Which occupied and virtual blocks of T1 and T2 matter: 6 electrons in 6 orbitals of the molecule CN=CO

The molecule C₂H₅NO (SMILES CN=CO, with its heavy atoms numbered from the left). Bond lengths in Å: C1–N 1.44; N–C3 1.25; C1–H5 1.10. We keep 6 electrons in 6 localized RHF/6-31G orbitals, and freeze the other 26. Filled in the mean field: 1 = σ(C1–N), 2 = σ(C1–H5), 3 = π(N–C3). Empty: 4 = π*(N–C3), 5 = σ*(C1–N), 6 = σ*(C1–H5).

H = Σ h_pq E_pq + ½ Σ (pq|rs)(E_pq E_rs − δ_qr E_ps), where E_pq = a_p†a_q + b_p†b_q, and a and b annihilate up and down electrons. Our bounds are for this finite model, defined by these rounded integrals, with h_pq = h_qp, (pq|rs) = (qp|rs) = (rs|pq) and all others zero. Repulsion integrals under 10 were replaced by their mean field. All energies are in millihartree.
h11 = −3232, h22 = −2646, h33 = −2345, h44 = −1856, h55 = −2225, h66 = −1782, h12 = −136, h13 = −25, h15 = 96, h16 = −42, h23 = −83, h24 = 9, h25 = −107, h26 = −226, h34 = −366, h36 = −18, h46 = −3, h56 = −71
(11|11) = 734, (11|22) = 397, (11|33) = 449, (11|44) = 413, (11|55) = 668, (11|66) = 404, (22|22) = 681, (22|33) = 246, (22|44) = 232, (22|55) = 424, (22|66) = 630, (33|33) = 512, (33|44) = 497, (33|55) = 425, (33|66) = 247, (44|44) = 526, (44|55) = 395, (44|66) = 232, (55|55) = 661, (55|66) = 433, (66|66) = 630
(12|12) = 15, (13|13) = 27, (14|14) = 21, (15|15) = 170, (16|16) = 16, (25|25) = 23, (26|26) = 157, (34|34) = 150, (35|35) = 15, (45|45) = 16, (56|56) = 24
(11|12) = 18, (11|15) = −58, (11|23) = 18, (11|25) = 34, (11|26) = 91, (11|34) = 133, (11|46) = −16, (11|56) = 11, (22|12) = 16, (22|13) = 13, (22|15) = 88, (22|16) = 26, (22|24) = −29, (22|34) = 35, (22|36) = 19, (22|56) = 12, (33|15) = −107, (33|24) = 15, (33|25) = 20, (33|26) = 28, (33|34) = 53, (33|36) = −20, (33|46) = −11, (33|56) = 10, (44|15) = −100, (44|24) = 17, (44|25) = 18, (44|26) = 24, (44|36) = −20, (55|12) = 12, (55|15) = −31, (55|23) = 14, (55|25) = 24, (55|26) = 104, (55|34) = 126, (55|46) = −18, (66|15) = 91, (66|16) = 19, (66|24) = −26, (66|26) = −12, (66|34) = 39, (66|36) = 20
(12|16) = 12, (12|25) = 16, (12|26) = 10, (12|56) = 15, (13|14) = 23, (13|35) = −17, (13|45) = −18, (14|35) = −16, (14|45) = −17, (15|24) = −11, (15|26) = 37, (15|34) = −55, (15|36) = 14, (16|25) = 13, (16|56) = 17, (23|34) = 10, (25|56) = 19, (26|34) = 12, (26|46) = −12, (34|46) = −12, (35|45) = 15

We want the energy E of the lowest singlet to within 0.15, using only some blocks of the three-index conditions. A block takes each factor from one class of the mean field's orbitals: occupied (o), {1,2,3}; virtual (v), {4,5,6}. The variational 2-RDM (two-electron reduced density matrix) lower bound, or bootstrap, is a semidefinite program. Its unknowns are the one- and two-body moments (expectation values), and it minimizes ⟨H⟩ under conditions that the true state meets. The moments that it finds, the minimizer, need not be those of any state. They can be taken real, and averaged over spin rotations. We start with the sum rules ⟨N⟩ = 6, ⟨E_pq N⟩ = 6⟨E_pq⟩ and ⟨S²⟩ = 0, and with ⟨O†O⟩ ≥ 0 for every O that removes two electrons (the P condition), adds two (Q) or moves one (G). At each step we try further conditions, shortlist them, and from that list keep the cheapest that meets the target, or else the cheapest that gains at least three quarters as much as the best. A new block can be a matrix of its own, or share one with other blocks, which adds the entries between them. If it joins the last matrix that we kept, we count only the rise in cost.

For orbital 1, say, α1 = a1†a1, β1 = b1†b1, α1′ = 1 − α1, n1 = E11, m1 = 2 − n1, S1 is its spin, and z1 and d1 project on zero and double occupation. A configuration lists the number of electrons in each orbital. The upper bound comes from a trial state, here the lowest singlet eigenvector, at −10298.693. Its main configurations, with their weights rounded down, are 222000 94.9%, 220200 3.0%, 202002 0.79%, 022020 0.66%, 121110 0.27%, 112011 0.08%. Numbers are computed in floating point unless they are called proved. Proved bounds are rounded outwards. Unproved energies and gains can be off by 1 in their last digit, as we round them so that they add up. Working uses the printed numbers, an expectation value given without working uses the unrounded moments, and a 0 may be a small number rounded.

Step 1. P, Q and G give −10302.975, which leaves a gap of 4.282. We show a few of the moments, rounded, in units of 10⁻⁴. We mostly pick ones that differ a lot from the trial state's, or that a test below depends on.
moment | meaning | trial state | minimizer
m2m3 | holes in σ(C1–H5) times holes in π(N–C3) | 15 | 231
m2n4 | holes in σ(C1–H5) times electrons in π*(N–C3) | 18 | 235
m3n4 | holes in π(N–C3) times electrons in π*(N–C3) | 1279 | 1342
n4n5 | electrons in π*(N–C3) times electrons in σ*(C1–N) | 41 | 145
n4n6 | electrons in π*(N–C3) times electrons in σ*(C1–H5) | 15 | 219
E51² | a pair from σ(C1–N) to σ*(C1–N) | −1664 | −1780
E41E53 | electrons from σ(C1–N) to π*(N–C3) and from π(N–C3) to σ*(C1–N) | 125 | 309
Against the trial state, the minimizer changes the terms of H that move no electrons by +5.30. Among the others, it saves most on moving a pair from σ(C1–N) to σ*(C1–N) (−1.97), then two electrons from σ(C1–N) and π(N–C3) to π*(N–C3) and σ*(C1–N) (−1.56), then a pair from σ(C1–H5) to σ*(C1–H5) (−1.13).
With K = n4 + n5 + n6 electrons excited, ⟨K(K − 1)⟩/⟨K⟩ would be 1 for double excitations alone. It is 1.05 in the trial state and 1.76 in the minimizer, whose excitations come in larger bunches.

To find the numbered tests, we scan thousands of simple three-index inequalities at the minimizer, and pick a few that it breaks, favouring short ones with a large estimated gain.

Erdahl's T2 condition is ⟨O†O + OO†⟩ ≥ 0 for any sum O of products of a creator followed by two annihilators. The three-body terms cancel.
(1) This tests the amplitude for moving two electrons from σ(C1–N) and π*(N–C3) to π(N–C3) and σ*(C1–N) with the T2 operators u = a5†a3a4, v = b4†b1a4 and w = b1†a3b3, writing (u,v) for ⟨u†v + vu†⟩.
(u,u) = ⟨α3α4α5′ + α3′α4′α5⟩ = ⟨½ n4 − ¼ m3n4 + ¼ m3n5 − ¼ n4n5 + ⅓ S3·S4 − ⅓ S3·S5 − ⅓ S4·S5⟩ = ½(686) − ¼(1342) + ¼(128) − ¼(145) + ⅓(−17) − ⅓(14) − ⅓(−15) ≈ −2.1, which is already impossible
(v,v) = ⟨β1α4β4′ + β1′α4′β4⟩ = ⟨½ n4 − d4 − ⅔ S1·S4⟩ = ½(686) − 330 − ⅔(14) ≈ 3.7
(w,w) = ⟨β1′α3β3 + β1α3′β3′⟩ = ⟨½ m1 + z3 − ½ m1m3⟩ = ½(210) + 330 − ½(113) = 378.5
(u,v) = ⟨a5†b1†b4a3⟩ = ⟨⅙ E13E54 + ⅓ E53E14⟩ = ⅙(21) + ⅓(20) ≈ 10.2
(u,w) = ⟨a5†b3†b1a4⟩ = ⟨⅓ E31E54 + ⅙ E51E34⟩ = ⅓(318) + ⅙(−227) ≈ 68
(v,w) = 0
For O = 6u − 3v − w, (O,O) = 36(−2.1) + 9(3.7) + 378.5 − 36(10.2) − 12(68) + 6(0) = −847, which is impossible. The trial state gives 212.

T2′ extends T2 by letting each of its two squares add its own single annihilators, on any of the same orbitals, to O.
(2) This tests the amplitude for moving two electrons from π(N–C3) and π*(N–C3) to σ(C1–N) and σ*(C1–N) with the T2′ operators u = E53a4, v = E41a4 and w = m3a1.
(u,u) = ⟨n4 − ½ m3n4 + ½ m3n5 − ½ n4n5 − 2 S3·S5⟩ = 686 − ½(1342) + ½(128) − ½(145) − 2(14) = −21.5, which is already impossible
(v,v) = ⟨n4 − d4 − 2 S1·S4⟩ = 686 − 330 − 2(14) = 328
(w,w) = ⟨m3 + 2 z3⟩ = 685 + 2(330) = 1345
(u,v) = ⟨E53E14⟩ = 20
(u,w) = ⟨½ E53E14⟩ = ½(20) = 10
(v,w) = ⟨−½ m3n4⟩ = −½(1342) = −671
For O = 3u − 2v − w, (O,O) = 9(−21.5) + 4(328) + 1345 − 12(20) − 6(10) + 4(−671) = −520.5, which is impossible. The trial state gives 191.

T1 is like T2, but for products of three annihilators.
A condition's cost is its number of Lagrange multipliers: one for an equation or inequality, and r(r + 1)/2 for each spin block with r rows, which makes 2034 for P, Q and G. Its least eigenvalue is that of its matrix at the current minimizer, in the moments' units, with a row for each distinct product of operators. Its gain is the rise in the bound when we add it and solve again.
condition | cost | least eigenvalue | gain
T1 on ooo | 37 | 9557 | 0.000
T1 on oov | 423 | −31 | 2.383
T1 on ovv | 423 | −23 | 2.303
T1 on vvv | 37 | 9552 | 0.000
T2 on o†oo | 423 | −10 | 0.033
T2 on o†ov | 1863 | −32 | 2.105
T2 on o†vv | 423 | 9527 | 0.000
T2 on v†oo | 423 | 9537 | 0.000
T2 on v†ov | 1863 | −31 | 1.995
T2 on v†vv | 423 | −7.4 | 0.019
We keep T1 on oov, and the gap falls to 1.899.

Step 2.
moment | meaning | trial state | minimizer
m2n4 | holes in σ(C1–H5) times electrons in π*(N–C3) | 18 | 249
m2n5 | holes in σ(C1–H5) times electrons in σ*(C1–N) | 17 | 86
n4n6 | electrons in π*(N–C3) times electrons in σ*(C1–H5) | 15 | 240
n5n6 | electrons in σ*(C1–N) times electrons in σ*(C1–H5) | 13 | 73
E41E53 | electrons from σ(C1–N) to π*(N–C3) and from π(N–C3) to σ*(C1–N) | 125 | 220
⟨K(K − 1)⟩/⟨K⟩ is 1.66, against 1.05 in the trial state.

(3) This tests the amplitude for moving two electrons from σ(C1–H5) and σ*(C1–N) to σ(C1–N) and σ*(C1–H5) with the T2 operators u = E56a2, v = E12a2 and w = E65a2.
(u,u) = ⟨n6 + ½ m2n5 − ½ m2n6 − ½ n5n6 − 2 S5·S6⟩ = 196 + ½(86) − ½(378) − ½(73) − 2(1) = 11.5
(v,v) = ⟨½ m1 + z2 − ½ m1m2⟩ = ½(188) + 95 − ½(79) = 149.5
(w,w) = ⟨n5 − ½ m2n5 + ½ m2n6 − ½ n5n6 − 2 S5·S6⟩ = 195 − ½(86) + ½(378) − ½(73) − 2(1) = 302.5
(u,v) = ⟨½ E12E65⟩ = ½(−101) = −50.5
(u,w) = ⟨E65²⟩ = 36
(v,w) = ⟨½ E21E65⟩ = ½(−9) = −4.5
For O = 9u + 3v − w, (O,O) = 81(11.5) + 9(149.5) + 302.5 + 54(−50.5) − 18(36) − 6(−4.5) = −768.5, which is impossible. The trial state gives 692.

(4) This tests the amplitude for moving two electrons from σ(C1–H5) and σ*(C1–N) to σ(C1–N) and σ*(C1–H5) with the T1 operators u = a2a5b6, v = a2b5a6 and w = a1a6b6.
(u,u) = ⟨α2α5β6 + α2′α5′β6′⟩ = ⟨½ m2 − ¼ m2n5 − ¼ m2n6 + ¼ n5n6 + ⅓ S2·S5 − ⅓ S2·S6 − ⅓ S5·S6⟩ = 5
(v,v) = ⟨α2β5α6 + α2′β5′α6′⟩ = ⟨½ m2 − ¼ m2n5 − ¼ m2n6 + ¼ n5n6 − ⅓ S2·S5 + ⅓ S2·S6 − ⅓ S5·S6⟩ = 3
(w,w) = ⟨α1α6β6 + α1′α6′β6′⟩ = ⟨½ m1 + d6 − ½ m1n6⟩ = 147
(u,v) = ⟨−a5†b6†b5a6⟩ = ⟨⅔ S5·S6⟩ = 0
(u,w) = ⟨a1†a6†a5a2⟩ = ⟨⅙ E12E65 − ⅙ E62E15⟩ = −29
(v,w) = ⟨−a1†b6†b5a2⟩ = ⟨−⅓ E12E65 − ⅙ E62E15⟩ = 21
For O = 3u − 3v + w, (O,O) = 9(5) + 9(3) + 147 − 18(0) + 6(−29) − 6(21) = −81, which is impossible. The trial state gives 63.

From here on we list a block on its own only if its least eigenvalue is negative, and among the six lowest for single blocks. We try only a few shared matrices: up to five that add a block to the last matrix that we kept and, from step 3, up to two that pair new blocks of the other type, T1 or T2. Where there are more to choose from, we compare their least eigenvalues, and favour low ones. We solve with 12 conditions, and list 7.
condition | cost | least eigenvalue | gain
T1 on ovv | 423 | −9.2 | 0.204
T2 on o†ov | 1863 | −6.4 | 0.208
T2 on v†ov | 1863 | −9.1 | 0.183
T2 on v†vv | 423 | −1.8 | 0.002
T1 on oov and ooo in one matrix | 262 | −1.3 | 0.016
T1 on oov and ovv in one matrix | 1233 | −21 | 0.638
T1 on oov and vvv in one matrix | 262 | −35 | 0.418
The last addition has cut the gain of T1 on ovv from 2.303 to 0.204. We keep T1 on oov and ovv in one matrix, and the gap falls to 1.261.

Step 3.
moment | meaning | trial state | minimizer
m2m3 | holes in σ(C1–H5) times holes in π(N–C3) | 15 | 249
m2n4 | holes in σ(C1–H5) times electrons in π*(N–C3) | 18 | 251
n4n6 | electrons in π*(N–C3) times electrons in σ*(C1–H5) | 15 | 244
E43² | a pair from π(N–C3) to π*(N–C3) | −3458 | −3500
E51E43 | electrons from σ(C1–N) to σ*(C1–N) and from π(N–C3) to π*(N–C3) | 833 | 897
⟨K(K − 1)⟩/⟨K⟩ is 1.66, against 1.05 in the trial state.

(5) This tests the amplitude for moving a pair from π(N–C3) to π*(N–C3) with the T2 operators u = b6†a4b4, v = b6†b4a6 and w = b6†a3b3.
(u,u) = ⟨α4β4β6′ + α4′β4′β6⟩ = ⟨½ n6 + d4 − ½ n4n6⟩ = ½(187) + 321 − ½(244) = 292.5
(v,v) = ⟨β4α6β6′ + β4′α6′β6⟩ = ⟨½ n6 − d6 − ⅔ S4·S6⟩ = ½(187) − 87 − ⅔(−1) ≈ 7.2
(w,w) = ⟨α3β3β6′ + α3′β3′β6⟩ = ⟨1 − m3 − ½ n6 + z3 + ½ m3n6⟩ = 10000 − 681 − ½(187) + 321 + ½(246) = 9669.5
(u,v) = ⟨−a6†a4β4 + a6†a4β6⟩ = ⟨½ E64n6 − ½ n4E64⟩ = ½(11) − ½(23) = −6
(u,w) = ⟨a4†b4†b3a3⟩ = ⟨½ E43²⟩ = ½(−3500) = −1750
(v,w) = ⟨−a6†b4†b3a3⟩ = ⟨−½ E43E63⟩ = −½(−166) = 83
For O = 11u − 4v + 2w, (O,O) = 121(292.5) + 16(7.2) + 4(9669.5) − 88(−6) + 44(−1750) − 16(83) ≈ −3614, which is impossible. The trial state gives 9792.

We solve with 12 conditions, and list 6.
condition | cost | least eigenvalue | gain
T2 on o†ov | 1863 | −3.2 | 0.036
T2 on v†ov | 1863 | −3.3 | 0.047
T1 on oov, ovv and ooo in one matrix | 487 | −37 | 0.422
T1 on oov, ovv and vvv in one matrix | 487 | −41 | 0.432
T2 on o†ov and v†oo in one matrix | 3987 | −47 | 0.411
T2 on o†vv and v†ov in one matrix | 3987 | −47 | 0.434
We keep T1 on oov, ovv and vvv in one matrix, and the gap falls to 0.829.

Step 4.
moment | meaning | trial state | minimizer
m2m3 | holes in σ(C1–H5) times holes in π(N–C3) | 15 | 154
m2n4 | holes in σ(C1–H5) times electrons in π*(N–C3) | 18 | 159
n4n6 | electrons in π*(N–C3) times electrons in σ*(C1–H5) | 15 | 154
E62² | a pair from σ(C1–H5) to σ*(C1–H5) | −1810 | −1840
E51E43 | electrons from σ(C1–N) to σ*(C1–N) and from π(N–C3) to π*(N–C3) | 833 | 889
Against the trial state, the minimizer changes the terms of H that move no electrons by +1.84. Among the others, it saves most on moving two electrons from σ(C1–N) and π(N–C3) to π*(N–C3) and σ*(C1–N) (−0.68), then a pair from σ(C1–H5) to σ*(C1–H5) (−0.46), then a pair from π(N–C3) to π*(N–C3) (−0.24).
⟨K(K − 1)⟩/⟨K⟩ is 1.40, against 1.05 in the trial state.

We solve with 10 conditions, and list 5.
condition | cost | least eigenvalue | gain
T2 on o†ov | 1863 | −1.4 | 0.007
T2 on v†ov | 1863 | −1.0 | 0.004
T1 on oov, ovv, vvv and ooo in one matrix | 552 | −2.0 | 0.094
T2 on o†vv and v†ov in one matrix | 3987 | −11 | 0.115
T2 on o†ov and v†oo in one matrix | 3987 | −5.9 | 0.148
We keep T2 on o†ov and v†oo in one matrix, and the gap falls to 0.681.

Step 5.
moment | meaning | trial state | minimizer
m2m3 | holes in σ(C1–H5) times holes in π(N–C3) | 15 | 106
m2n4 | holes in σ(C1–H5) times electrons in π*(N–C3) | 18 | 113
n4n6 | electrons in π*(N–C3) times electrons in σ*(C1–H5) | 15 | 108
E62² | a pair from σ(C1–H5) to σ*(C1–H5) | −1810 | −1830
E51E43 | electrons from σ(C1–N) to σ*(C1–N) and from π(N–C3) to π*(N–C3) | 833 | 889
⟨K(K − 1)⟩/⟨K⟩ is 1.27, against 1.05 in the trial state.

We solve with 9 conditions, and list 4.
condition | cost | least eigenvalue | gain
T2 on o†ov, v†oo and o†oo in one matrix | 2934 | −3.4 | 0.081
T2 on o†ov, v†oo and o†vv in one matrix | 2934 | −1.0 | 0.019
T2 on o†ov, v†oo and v†ov in one matrix | 7209 | −0.91 | 0.034
T2 on o†ov, v†oo and v†vv in one matrix | 2934 | −13 | 0.206
We keep T2 on o†ov, v†oo and v†vv in one matrix, and the gap falls to 0.475.

Step 6.
moment | meaning | trial state | minimizer
m2m3 | holes in σ(C1–H5) times holes in π(N–C3) | 15 | 36
m2n4 | holes in σ(C1–H5) times electrons in π*(N–C3) | 18 | 39
n4n6 | electrons in π*(N–C3) times electrons in σ*(C1–H5) | 15 | 34
E43² | a pair from π(N–C3) to π*(N–C3) | −3458 | −3476
E51E43 | electrons from σ(C1–N) to σ*(C1–N) and from π(N–C3) to π*(N–C3) | 833 | 880

We solve with 7 conditions, and list 3.
condition | cost | least eigenvalue | gain
T2 on o†ov, v†oo, v†vv and o†oo in one matrix | 3744 | −3.2 | 0.136
T2 on o†ov, v†oo, v†vv and o†vv in one matrix | 3744 | −3.2 | 0.078
T2 on o†ov, v†oo, v†vv and v†ov in one matrix | 8910 | −3.7 | 0.174
We keep T2 on o†ov, v†oo, v†vv and o†oo in one matrix, and the gap falls to 0.339.

Step 7.
moment | meaning | trial state | minimizer
m2m3 | holes in σ(C1–H5) times holes in π(N–C3) | 15 | 25
m2n4 | holes in σ(C1–H5) times electrons in π*(N–C3) | 18 | 28
m3n6 | holes in π(N–C3) times electrons in σ*(C1–H5) | 17 | 26
E62² | a pair from σ(C1–H5) to σ*(C1–H5) | −1810 | −1818
E51E43 | electrons from σ(C1–N) to σ*(C1–N) and from π(N–C3) to π*(N–C3) | 833 | 853
Against the trial state, the minimizer changes the terms of H that move no electrons by +0.93. Among the others, it saves most on moving two electrons from σ(C1–N) and π(N–C3) to π*(N–C3) and σ*(C1–N) (−0.23), then a pair from σ(C1–H5) to σ*(C1–H5) (−0.13), then an electron from π(N–C3) to π*(N–C3) (−0.13).

We solve with 5 conditions, and list 2.
condition | cost | least eigenvalue | gain
T2 on o†ov, v†oo, v†vv, o†oo and o†vv in one matrix | 4554 | −0.62 | 0.017
T2 on o†ov, v†oo, v†vv, o†oo and v†ov in one matrix | 10611 | −3.3 | 0.214
We keep T2 on o†ov, v†oo, v†vv, o†oo and v†ov in one matrix, and the gap falls to 0.125.

These seven additions cost 23419, and meet the target. Leaving out each matrix in turn would lose 0.004 and 0.704. So T1 on oov, ovv and vvv in one matrix, the costliest that the target can spare, could now be dropped, which would save 2143 and leave a gap of 0.129. For comparison, P, Q and G would leave 0.735 with all of T1 at a cost of 2695, or 0.067 with all of T2′ at a cost of 30201.

For the conditions that we kept, the Lagrange multipliers write H as a constant plus terms with nonnegative expectation values (a sum-of-squares certificate, too long to print). Rounding them and the trial state, checking in exact arithmetic and rounding the result outwards proves −10298.818 ≤ E ≤ −10298.692.
Evaluating the certificate in the trial state shows where the remaining gap is, rounded so as to add up: 0.002 in P, 0.003 in Q, 0.047 in G, 0.005 in T1 on oov, ovv and vvv in one matrix and 0.068 in T2 on o†ov, v†oo, v†vv, o†oo and v†ov in one matrix.